Heat-bath dynamics of the 4-state Potts chain

Each site of an infinite chain has one of the colours a, b, c, d. A configuration's weight has a factor 1/2 for each pair of equal neighbours and 4 for each a. At rate 1 each site is redrawn given all the others. Bound the generator's gap Δ in equilibrium.

All bounds are rounded outwards (lower ones down, upper ones up). The percentage width comes from the printed bounds, as does the percentage after “at least”, which is rounded down.

Minus the generator is H = Σhᵢ, with projectors hᵢ = 1 − (conditional average over site i). In each context, with a dot for that site, the odds of a:b:c:d are
1:1:1:1 in a·a
4:1:2:2 in a·b b·a
4:2:1:2 in a·c c·a
4:2:2:1 in a·d d·a
16:1:4:4 in b·b
8:1:1:2 in b·c c·b
8:1:2:1 in b·d d·b
16:4:1:4 in c·c
8:2:1:1 in c·d d·c
16:4:4:1 in d·d

Path coupling gives Δ ≥ κ if a one-site difference between two copies always heals faster, by κ, than it spreads. The difference heals at rate 1, and spreads at the total variation by which it shifts a neighbour's law. When the site beyond is a, b, c, d, that is:
difference | either side | worst total
a/b | 7/36, 44/225, 2/9, 2/9 | 4/9
a/c | 7/36, 2/9, 44/225, 2/9 | 4/9
a/d | 7/36, 2/9, 2/9, 44/225 | 4/9
b/c | 1/9, 23/300, 23/300, 1/12 | 2/9
b/d | 1/9, 23/300, 1/12, 23/300 | 2/9
c/d | 1/9, 1/12, 23/300, 23/300 | 2/9
So κ = 1 − 4/9 = 5/9.

On 2 free sites (in parentheses) between fixed ones, the nonzero blocks of H are
a(16 fillings, from aa)a: eigenvalues 0, 29/36, 8/9 (×2), 10/9 (×2), 43/36, …
a(16 fillings, from aa)b (and 5 more with this spectrum): eigenvalues 0, 0.795, (18 − √3)/18, 0.927, 1.07, …
b(16 fillings, from aa)b (and 2 more with this spectrum): eigenvalues 0, 0.782, 11/12, 0.952, 1.05, …
b(16 fillings, from aa)c (and 5 more with this spectrum): eigenvalues 0, 0.787, 0.928, 0.944, 1.06, …

A short certificate, checked exactly, is M = {h₁,h₂} + ΣᵢΣ_P aᵢ(P) Pᵢ ≥ 0, where h = ΣP, with one projector P for each context:
context | a₁, a₂ | 1 − Σa
a·a, a·b, a·c, a·d, b·b, b·c, b·d, c·b, c·c, c·d, d·b, d·c, d·d | 0.2, 0.22 | 0.58
b·a, c·a, d·a | 0.23, 0.19 | 0.58
The anticommutators have total weight 1 at distance 1, as in H², and farther terms commute and have products ≥ 0. So the translates of M add up to at most H² − 0.58H, and Δ ≥ 0.58.

The transfer matrix on a, b, c, d is [[4,2,2,2], [8,1,2,2], [8,2,1,2], [8,2,2,1]]/2. From (2x + 1)²(2x² − 9x − 14) = 0 its top eigenvalue is (9 + √193)/4, with left vector (1, 0.3103, 0.3103, 0.3103) and right (1, 1.241, 1.241, 1.241). Unrounded, these give P(aa) = 0.162, P(ab) = 0.101, P(ac) = 0.101, P(ad) = 0.101, P(ba) = 0.101, P(bb) = 0.0156, P(bc) = 0.0312, P(bd) = 0.0312, P(ca) = 0.101, P(cb) = 0.0312, P(cc) = 0.0156, P(cd) = 0.0312, P(da) = 0.101, P(db) = 0.0312, P(dc) = 0.0312, P(dd) = 0.0156, which add up to 1 before rounding.

Upper bounds. A test function Σₓe^(ikx)uₓ gives Δ ≤ f/S, its Dirichlet form over its variance, per site. Below, [w] is 1 where the string w occurs and 0 elsewhere. For u = [ab] at k = π, f sums probability × rate × |change|² over one direction of each move that contributes: a(b→a)a 0.0567 × 1/4 × 1; a(b→a)b 0.00879 × 4/9 × 4; a(b→a)c 0.0176 × 4/9 × 1; a(b→a)d 0.0176 × 4/9 × 1; a(c→a)b 0.0176 × 4/9 × 1; a(c→b)a 0.0567 × 1/4 × 1; a(c→b)b 0.0176 × 1/9 × 1; a(c→b)c 0.00879 × 2/9 × 1; a(c→b)d 0.0176 × 2/9 × 1; a(d→a)b 0.0176 × 4/9 × 1; a(d→b)a 0.0567 × 1/4 × 1; a(d→b)b 0.0176 × 1/9 × 1; a(d→b)c 0.0176 × 2/9 × 1; a(d→b)d 0.00879 × 2/9 × 1; b(b→a)b 0.00136 × 16/25 × 1; b(c→a)b 0.00545 × 16/25 × 1; b(d→a)b 0.00545 × 16/25 × 1; c(b→a)b 0.00273 × 2/3 × 1; c(c→a)b 0.00273 × 2/3 × 1; c(d→a)b 0.00545 × 2/3 × 1; d(b→a)b 0.00273 × 2/3 × 1; d(c→a)b 0.00545 × 2/3 × 1; d(d→a)b 0.00273 × 2/3 × 1. S is the Fourier sum of the covariances at all distances, and both come from unrounded values. The best few distinct bounds from each length of string, with k the best multiple of π/2 or π/3 for each u:
u | mean | covariance at distance 0, 1, … | k | S | f | Δ ≤
[a] | 0.464 | 0.249, −0.0532, 0.0114 | π | 0.384 | 0.227 | 0.592
[b] | 0.179 | 0.147, −0.0163, 0.00217 | π | 0.1846 | 0.1424 | 0.772
[a] − [b] | 0.285 | 0.561, −0.105, 0.0211 | π | 0.8244 | 0.5206 | 0.632
[b] − [c] | 0 | 0.357, −0.0312, 0.00273 | π | 0.4257 | 0.3515 | 0.826
[aa] | 0.162 | 0.136, 0.0304, −0.00649 | π/2 | 0.148 | 0.202 | 1.37
[ab] | 0.101 | 0.0905, −0.0101, 0.00216 | π | 0.116 | 0.127 | 1.10
Optimizing u on 2, 3, 4 sites (12, 48, 192 parameters, 0.2 s) gives Δ ≤ 0.59107, 0.590938, 0.590937 at k = π.

Lower bounds. Let εₘ be the least nonzero level of m consecutive terms with the worst fixed boundary. Terms more than 1 apart commute, so their products are ≥ 0, and ‖h‖ ≤ 1. Squaring the block and adding its translates, as Knabe did, then gives Δ ≥ (mεₘ − 1)/(m − 1). More flexibly, a semidefinite program makes Σᵢⱼhᵢhⱼ/(m − |i − j|) − γΣhᵢ/m + Y⊗1 − 1⊗Y ≥ 0 on the block, where Y acts on the excited states of m − 1 terms, within each class of strings that they connect. Over all translates Y cancels and only distant products are missing, so H² ≥ γH and Δ ≥ γ.
m | largest matrix | εₘ ≥ | that boundary | Knabe | unknowns in Y | γ | seconds
2 | 16 | 0.7820 | b…b | 0.564 | 96 | 0.5867 | 0.1
3 | 64 | 0.7050 | b…b | 0.5575 | 1920 | 0.590848 | 3
4 | 256 | 0.6659 | b…b | 0.554 | – | not run | 0.4

What mattered at m = 3. Each version of that inequality is limited by a worst block state (uncertified), whose products at distance 0, 1, … add up to about the best γ, in units of its energy. With Y = 0 it has 25, 50, 25% of its energy on successive terms (averaged over degenerate states), whereas Y forces equal shares.
version | % of its energy in the leading contexts | products by distance | γ
Y = 0 | a·a: 14, a·b: 8, a·c: 8, a·d: 8, the rest: 62 | 1.000, −0.442, 0.0001 | 0.5577
no products beyond distance 1 | a·a: 21, a·b: 8, a·c: 8, a·d: 8, the rest: 55 | 1.000, −0.411 | 0.5891
full | a·a: 18, a·b: 9, a·c: 9, a·d: 9, the rest: 55 | 1.000, −0.409, 0.0002 | 0.590848

So 0.590848 ≤ Δ ≤ 0.590937, a width of 0.015% of the upper bound. The level ε₄ exceeds Δ by at least 12%.